Critical couplings of the well e^(−r)/√r, from Birman–Schwinger traces

In the continuum in three dimensions, H = −∇² − g v(r) (ħ = 1, mass ½), with v(r) = e^(−r)/√r. Bound states with ℓ = 0 appear at couplings g₁ < g₂ < …. Bound the first two from the sums Tₙ = Σⱼ gⱼ⁻ⁿ, then repeat for ℓ = 1 and for ℓ = 2.

Bounds are rounded outwards (lower ones down, upper ones up). Percentages come from the printed numbers.

At zero energy the radial function is f, with f″ + 2f′/r = −g v f and f(0) = 1. It decays when the Jost function D(g) = f(∞) vanishes. Expanding f = Σ(−g)ⁿfₙ gives f₀ = 1 and fₙ₊₁(r) = ∫₀^r s v(s) [1 − s/r] fₙ(s) ds, and these nested integrals were enclosed with piecewise Taylor polynomials in 0.2 s. With D = Σ(−g)ⁿdₙ:

d₁ = ∫ r v dr = √π/2 ≈ 0.8862269
d₂ ≈ 0.2146018, d₃ ≈ 0.02381801, d₄ ≈ 0.001510180, d₅ ≈ 0.00006185410, d₆ ≈ 1.770232×10⁻⁶

Decimals are shown rounded, and later steps use unrounded values. D is the determinant Π(1 − g/gⱼ) of a positive kernel, so T₁ = d₁, T₂ = d₁T₁ − 2d₂, and so on by Newton's identities:

T₂ ≈ 0.7853982 − 0.4292037 ≈ 0.3561945
T₃ ≈ 0.31566915 − 0.19018593 + 0.07145403 ≈ 0.1969373
T₄ ≈ 0.1745311 − 0.07643999 + 0.02110816 − 0.006040722 ≈ 0.1131585
T₅ ≈ 0.06547581, T₆ ≈ 0.03793932

Positivity means Tₙ^(−1/n) < g₁ < Tₙ₋₁/Tₙ. By Bonferroni's inequalities, the first zero of D cut off at order n is a lower bound for odd n and an upper one for even n. A validated node count gives 1.72514639 < g₁ < 1.72514640, and brackets give each printed bound's relative error, from the middle of that interval.

n | Tₙ^(−1/n) | Tₙ₋₁/Tₙ | zero at order n
1 | 1.12 (35%) | none | 1.12 (35%)
2 | 1.675 (2.9%) | 2.49 (44%) | none
3 | 1.7187 (0.37%) | 1.809 (4.9%) | 1.690 (2.0%)
4 | 1.72416 (0.057%) | 1.741 (0.92%) | 1.7279 (0.16%)
5 | 1.72497 (0.010%) | 1.7283 (0.18%) | 1.72501 (0.0079%)
6 | 1.725116 (0.0018%) | 1.72581 (0.038%) | 1.7251515 (0.00030%)

Four traces also define a 2×2 Ritz problem, (T₁ − gT₂)(T₃ − gT₄) = (T₂ − gT₃)², or g² − 19.79819g + 31.30835 = 0. Its roots G₁ ≈ 1.73308 and G₂ ≈ 18.065 give g₁ ≤ 1.7331, 2.0 times closer than T₃/T₄, and g₂ ≤ 18.1. Taking G₂⁻⁴ ≈ 9.39×10⁻⁶ out of T₄ raises that trace's bound from 1.724162 to g₁ ≥ 1.724198, which removes 3.7% of its error. Taking G₁⁻² ≈ 0.33294 out of T₂ gives g₂ ≥ 6.55, which is 18% below the node count's g₂ ≈ 7.9596.

For ℓ = 1, the kernel is [1 − (s/r)³]/3:
d₁ = ∫ r v dr/3 = √π/6 ≈ 0.2954090
d₂ ≈ 0.03498865, d₃ ≈ 0.002294151, d₄ ≈ 0.00009617789
T₂ ≈ 0.08726646 − 0.06997731 ≈ 0.01728915
T₃ ≈ 0.0051073713 − 0.0103359625 + 0.0068824543 ≈ 0.001653863
T₄ ≈ 0.00048856597 − 0.00060492423 + 0.00067771292 − 0.00038471154 ≈ 0.0001766431
Then g² − 74.00243g + 594.9891 = 0, so 8.67 ≤ g₁ ≤ 9.18 and, from T₃, 14.0 ≤ g₂ ≤ 64.9.

For ℓ = 2, the kernel is [1 − (s/r)⁵]/5:
d₁ = ∫ r v dr/5 = √π/10 ≈ 0.1772454
d₂ ≈ 0.01376246, d₃ ≈ 0.0006317627, d₄ ≈ 0.00001949352
T₂ ≈ 0.031415927 − 0.027524914 ≈ 0.003891013
T₃ ≈ 0.0006896641 − 0.0024393320 + 0.0018952881 ≈ 0.0001456202
T₄ ≈ 0.0000258105046 − 0.0000535498955 + 0.0001119770226 − 0.0000779740911 ≈ 6.263541×10⁻⁶
Then g² − 171.6758g + 3370.050 = 0, so 19.99 ≤ g₁ ≤ 22.7 and, from T₃, 25.6 ≤ g₂ ≤ 150.

In these two cases node counts give g₁ ≈ 8.7771 and 20.674, and g₂ ≈ 19.266 and 35.399, so g₂/g₁ goes from 4.61 to 2.20 and 1.71. Bargmann's 1/T₁ now falls short of g₁ by 61% and 73%, and T₂^(−1/2) by 13% and 22%. Since 18.1 < 19.99, the second ℓ = 0 level binds before the first ℓ = 2 level.